A stack of three layers of electrons

Fermions with the Coulomb interaction fill parallel planes, each with density 1/(πr_s²) and a neutralizing background in that plane, with no tunnelling. In Hartree units, we bound the ground-state energy per particle, ε, for d = 2, 5 and 8.

Layer | Height z | Charge | r_s | Flavours | Principal masses
1 | 0 | −1 | 6 | 2 | 2, 4
2 | d | −1 | 4 | 2 | 1, 9
3 | 2d | −1 | 3 | 4 | 5

Bounds on ε are rounded outwards (lower ones down, upper ones up). Gaps and the trial's gain come from the printed numbers.

A layer with ν flavours has kinetic energy at least t = 1/(ν m r_s²), and its Fermi sea has the exchange energy −8/(3π√ν r_s), with m the masses' geometric mean and exchange reduced by the ellipse. From above, each layer is independently a sea, a polarized sea or a crystal (a polarized determinant of Gaussians on a triangular lattice). Let x be its share of the particles.

Layer | Share x | t | Exchange | Best state | Kinetic | Potential
1 | 4/29 | 0.00491 | −0.0993 | crystal | 0.0209 | −0.1657
2 | 9/29 | 0.01042 | −0.139 | crystal | 0.0498 | −0.2358
3 | 16/29 | 0.00556 | −0.141 | crystal | 0.0445 | −0.3313
So Σxt = 0.00698 and ε ≤ −0.235.

From below (Onsager, Lieb–Narnhofer), smear each charge of layer i, and its background, over a ball of radius Rᵢ, and let zᵢⱼ be the layers' distances. By Newton's theorem that can only lower repulsion. The smeared energy is positive, once the self-energies 3x/(5R) are added. A sheet's potential is −2πn|z|, so unsmearing the backgrounds costs xᵢ⟨|zᵢⱼ + h − h′| − zᵢⱼ⟩/r_s,j² for each ordered pair of layers, h and h′ being heights in their balls. Within a layer that's 18xR/(35r_s²). For hollow shells 3/5 and 18/35 become 1/2 and 2/3.

d = 2 | 1 | 2 | 3
R | 3.7 | 2.9 | 2.8
R/r_s | 0.62 | 0.73 | 0.93
self-energy | 0.02237 | 0.06421 | 0.11823
own background | 0.00729 | 0.02893 | 0.08828
The overlap 2–3 (2.9 + 2.8 > 2) costs 0.01652, 1–2 (3.7 + 2.9 > 2) costs 0.00665 and 1–3 (3.7 + 2.8 > 4) costs 0.00079. So ε ≥ 0.00698 − 0.20481 − 0.12450 − 0.02396, which certifies −0.347.

d = 5 | 1 | 2 | 3
R | 5.2 | 4 | 3.2
R/r_s | 0.87 | 1.0 | 1.1
self-energy | 0.01592 | 0.04655 | 0.10345
own background | 0.01025 | 0.03990 | 0.10089
The overlap 1–2 (5.2 + 4 > 5) costs 0.00139 and 2–3 (4 + 3.2 > 5) costs 0.00065. So ε ≥ 0.00698 − 0.16592 − 0.15104 − 0.00204, which certifies −0.313.

d = 8 | 1 | 2 | 3
R | 6.3 | 4.3 | 3.2
R/r_s | 1.1 | 1.1 | 1.1
self-energy | 0.01314 | 0.04330 | 0.10345
own background | 0.01241 | 0.04289 | 0.10089
The overlap 1–2 (6.3 + 4.3 > 8) costs 0.00009. So ε ≥ 0.00698 − 0.15989 − 0.15619 − 0.00009, which certifies −0.310.

ε ≥ | d = 2 | d = 5 | d = 8
equal shells | −0.365 (R = 2.3) | −0.330 (R = 2.9) | −0.329 (R = 3)
unequal shells | −0.363 | −0.325 | −0.322
unequal balls | −0.347 | −0.313 | −0.310
best gap/0.242, the trial's gain over Σxt | 46% | 32% | 31%